22 + 10 unequal charges on the sphere S⁴ with the Coulomb repulsion 1/r

32 classical particles lie on the unit sphere in ℝ⁵: 22 of kind A with charge q = 1 and 10 of kind B with charge q = 2. A pair at chord distance r has the energy qq′ times 1/r. Enclose the lowest total energy E₀.

Bounds are rounded outwards (lower ones down, upper ones up). Unless stated otherwise, gaps come from the printed bounds.

With t = x·y = 1 − r²/2, two unit charges have f(t) = 1/(2 − 2t)^(1/2). The zonal polynomials of S⁴ are P₁ = t, P₂ = (5t² − 1)/4, P₃ = (7t³ − 3t)/4, P₄ = (21t⁴ − 14t² + 1)/8, … By the addition theorem, Σ_ij z_i z_j P_k(t_ij) ≥ 0 for any weights z.

First take z = q. Then any h = Σ c_k P_k ≤ f with c₁, c₂, … ≥ 0 gives E₀ ≥ [1764c₀ − 62h(1)]/2, as Σq = 42 and Σq² = 62. That is the Delsarte–Yudin problem for M = 882/31 ≈ 28.452 equal particles. If their low multipoles vanished, a particle's partners would have Σ t^j = M⟨t^j⟩ − 1, with the uniform average ⟨t^j⟩, that is −1, 4.6903, −1, 1.4387, −1, … The best h of degree m touches f at the nodes t of their Gauss or Radau rule, with weights w, and proves 31 Σ w f. The table uses the unrounded t and w.
m | t (w) | f(t) | lower bound
1 | −0.036 (27.45) | 0.6946 | 591.0
2 | −1 (4.24), 0.140 (23.21) | 0.5000, 0.7623 | 614.2
3 | −0.504 (11.98), 0.326 (15.47) | 0.5765, 0.8613 | 627.17
4 | −1 (0.89), −0.390 (13), 0.366 (13.56) | 0.5000, 0.5997, 0.8882 | 628.85

A single h touches f at the same t for all pairs, whatever their charges. Instead give pairs of the kinds a and b their own h_ab = c_ab + Σ G_k[a, b] P_k ≤ f. If the matrices G_k are positive semidefinite, each multipole term T_k = ½ Σ_ij q_i q_j G_k[a_i, a_j] P_k(t_ij) is nonnegative, and E is a constant plus Σ_pairs qq′(f − h_ab) + Σ T_k. A certificate of degree 4, checked in interval arithmetic, is
h_AA = 0.777367 + 0.48467 P₁ + 0.3313 P₂ + 0.19418 P₃ + 0.07017 P₄
h_AB = 0.773996 + 0.46562 P₁ + 0.29877 P₂ + 0.15309 P₃ + 0.04531 P₄
h_BB = 0.769589 + 0.44732 P₁ + 0.26944 P₂ + 0.12097 P₃ + 0.02926 P₄
The G_k pass an exact positivity test, with determinants 6.0×10⁻⁷, 2.0×10⁻⁶, 5.3×10⁻⁵, 1.8×10⁻⁷. The constant is qq′c_ab for each pair, less ½q² Σ_k G_k[a, a] for each particle:
E₀ ≥ 231 × 0.777367 + 440 × 0.773996 + 180 × 0.769589 − 11 × 1.08032 − 20 × 0.86699 = 629.432717.

Semidefinite programs give the best certificates. The middle columns are the dual optimum's nearest shell with at least 0.05 partners, as t (partners), and are uncertified.
degree | A around A | A around B | B around B | lower bound | seconds
1 | −0.013 (21) | −0.038 (22) | −0.063 (9) | 591.1 | 0.05
2 | 0.178 (18.18) | 0.137 (17.94) | 0.094 (8.07) | 614.3 | 0.07
4 | 0.467 (9.02) | 0.354 (11.01) | 0.247 (5.51) | 629.434 | 0.1
5 | 0.473 (9.77) | 0.367 (8.63) | 0.252 (6.85) | 629.682 | 0.1
6 | 0.472 (9.4) | 0.367 (9.32) | 0.256 (6.28) | 629.702 | 0.2
10 | 0.472 (9.4) | 0.367 (9.32) | 0.256 (6.28) | 629.702 | 0.3
18 | 0.472 (9.4) | 0.367 (9.32) | 0.256 (6.28) | 629.702 | 0.5

The best of 800 numerical descents has its nearest pairs in these ranges (up to four in a row).
pairs | t (partners) | energy of all such pairs
A around A | 0.52 (5.45), 0.39 to 0.38 (3.18), 0.23 (1.82), 0.004 to −0.004 (0.91) | 181.3604
A around B | 0.38 to 0.34 (9), −0.32 to −0.37 (7), −0.49 (3), −0.57 (2) | 313.0771
B around B | 0.28 (6), −0.44 (3) | 135.5082
So 629.702 ≤ E₀ ≤ 629.946. Relative to the correlation energy (the 50.85 saved over random positions), the gap is 2.2% with a single h of degree 4, and with matrices 76% at degree 1, 31% at 2, 1.0% at 4, 0.52% at 5, 0.48% at 6, 0.48% at 10 and 0.48% at 18.

From unrounded values, the last gap comes from f − h on AA pairs (45%), f − h on AB pairs (15%), T₅ (14%), T₃ (12%) and other terms, each no larger (14% in all). In the degree-18 certificate, the top eigenvectors of G₁, G₂, …, times the charges, weight a B 1.9, 1.74, 1.48, 1.04, 0.35 times as much as an A, against the charge ratio 2.